A bulk donor with Rashba coupling

In effective atomic units, H = ½p² + 0.4(σ_xp_y − σ_yp_x) − 1/r, with Pauli matrices σ. Enclose E, the lowest level with J_z = L_z + σ_z/2 = 3/2 and odd parity in z, in the 3D continuum.

Bounds are rounded outwards (lower ones down, upper ones up). Gaps and percentages come from the printed numbers.

Without the attraction, H₀ has the lowest band ½p² − √((0.4p_y)² + (0.4p_x)²). Its minimum is at |p| = 0.4, where the energy is E₀ = −0.4²/2 = −0.08.

Absorbing the coupling into a matrix gauge field costs at most (0.16 + 0.16)/2, so the diamagnetic inequality in z > 0 gives E ≥ −0.125 − 0.16 = −0.285. Giving 0.225p² to the attraction puts its lowest level in this sector, n = 3, at −(1/18)/0.45. Then the band of H₀ − 0.225p² starts at −0.4²/1.1 = −8/55. Together, E ≥ −0.2690. From above, the trial function r² e^(−λr) with nℓ, m, spin = 3d, 1, ↑ has ⟨H⟩ = 0.5λ² − (1/3)λ, and λ = 0.33 gives E ≤ −0.0555.

To prove E ≥ ε, show that H − ε has no negative eigenvalue. For a share t of the kinetic energy, write H − ε = [t(p² + λ²)/2 − 1/r] + W. The bracket is diagonal in the Sturmians, which are Coulomb functions with the common exponent λ and ⟨1/r⟩ = 1. Its entries are tλn − 1, with n = radial nodes + ℓ + 1, so only the first few are negative. If W ≥ 0, then W ≥ WP(PWP)⁻¹PW for any projector P (Aronszajn), and with P on a few Sturmians that leaves a finite matrix. For one function φ, with w = ⟨s, Wφ⟩ on each Sturmian s, the determinant changes sign, so that one negative eigenvalue is lifted, if ⟨φ, Wφ⟩ + Σw²/(tλn − 1) < 0. Sturmians left out of a table have w = 0.

Take t = 0.4, λ = 0.7 and ε = −0.235. Then the band of H₀ − 0.2p² starts at −0.4²/1.2 = −2/15. That is at least ε + tλ²/2 = −0.137, so W ≥ 0. For the single Sturmian φ with nℓ, m, spin = 3d, 1, ↑,
  Wφ = [1.26/r − 0.01 + 0.4(σ_xp_y − σ_yp_x)]φ.
The table has each operator's element between s and φ at λ = 1. By scaling, w is their sum with the weights −0.01/0.7 ≈ −0.014286 and 0.4, plus 1.26 for s = φ.
s (nℓ, m, spin) | overlap | σ_xp_y − σ_yp_x | w | tλn − 1 | w²/(tλn − 1)
3d, 1, ↑ | 3 | 0 | 1.217 | −0.16 | −9.257
4d, 1, ↑ | −√6/2 | 0 | 0.01750 | 0.12 | 0.0026
4f, 2, ↓ | 0 | −√6 | −0.9798 | 0.12 | 8.000
The last column and ⟨φ, Wφ⟩ = 1.217 add up to −0.037 < 0. That lifts the bracket's only negative entry, so E ≥ −0.235.

Now P takes all Sturmians with n ≤ N. The upper bound is Rayleigh–Ritz's in the same shells, with its own λ, and both are checked in interval arithmetic.
N | functions | λ | t | lower | upper | gap/binding | seconds, given λ
3 | 1 | 0.7 | 0.4 | −0.235 | −0.05 | 1.8 | 0.008
4 | 3 | 0.65 | 0.37 | −0.207 | −0.166 | 0.39 | 0.007
5 | 6 | 0.6 | 0.37 | −0.1936 | −0.1773 | 0.16 | 0.008
7 | 15 | 0.6 | 0.348 | −0.18569 | −0.18448 | 0.012 | 0.01
9 | 28 | 0.6 | 0.347 | −0.185141 | −0.185075 | 6.3e-4 | 0.01
12 | 55 | 0.6 | 0.347 | −0.18511326 | −0.18511272 | 5.1e-6 | 0.02
16 | 105 | 0.6 | 0.34 | −0.18511304408 | −0.18511304330 | 7.4e-9 | 0.02
The binding energy obeys 0.10511304330 ≤ E₀ − E ≤ 0.10511304408, and relative gaps use its lower end. The earlier lower bounds fall short of the best upper one by 95.0% (diamagnetic inequality), 80% (shared kinetic energy) and 47% (one-function projection).

Perturbation theory from −1/18 adds −0.32 (ℓ = 3) at second order. Its total, −0.376, is below the best lower bound by 182% of the binding energy.

Keeping only the lowest angular momenta, at N = 9 and the same λ, with t searched afresh:
max ℓ | its weight in ψ at N = 16 (uncertified) | lower | upper
2 | 0.4369 | −0.236 | −0.05
3 | 0.4065 | −0.206 | −0.169
4 | 0.0998 | −0.1928 | −0.1784
5 | 0.0447 | −0.1872 | −0.1837
6 | 0.0087 | −0.18559 | −0.18463

The best Ritz function's moments (uncertified), with the first trial's in brackets, are ⟨1/r⟩ ≈ 0.166 (0.110), ⟨r⟩ ≈ 6.88 (10.6), ⟨σ_xp_y − σ_yp_x⟩ ≈ −0.510 (0) and ⟨σ_z⟩ ≈ 0.0918 (1.00).

Other levels, bounded the same way:
sector | level | lower | upper | level − E ≥ | ≤
J_z = 1/2, even in z | 1 | −0.64281 | −0.64280 | −0.45770 | −0.45768
J_z = 3/2, even in z | 1 | −0.29443 | −0.29442 | −0.10932 | −0.10930
J_z = 5/2, even in z | 1 | −0.21406 | −0.21405 | −0.02895 | −0.02893

The sector's lowest level of H + g(σ_xp_y − σ_yp_x) is concave in g, and its slope is the mean ⟨σ_xp_y − σ_yp_x⟩. So the chords between lower bounds at ±g and E ≤ −0.18511304330 enclose that mean.
g | lower at g | lower at −g | mean ≥ | ≤
0.1 | −0.24043465780 | −0.13834680054 | −0.554 | −0.467
0.01 | −0.19025707224 | −0.18005454458 | −0.5145 | −0.5058
0.001 | −0.18562359490 | −0.18460334855 | −0.51056 | −0.50969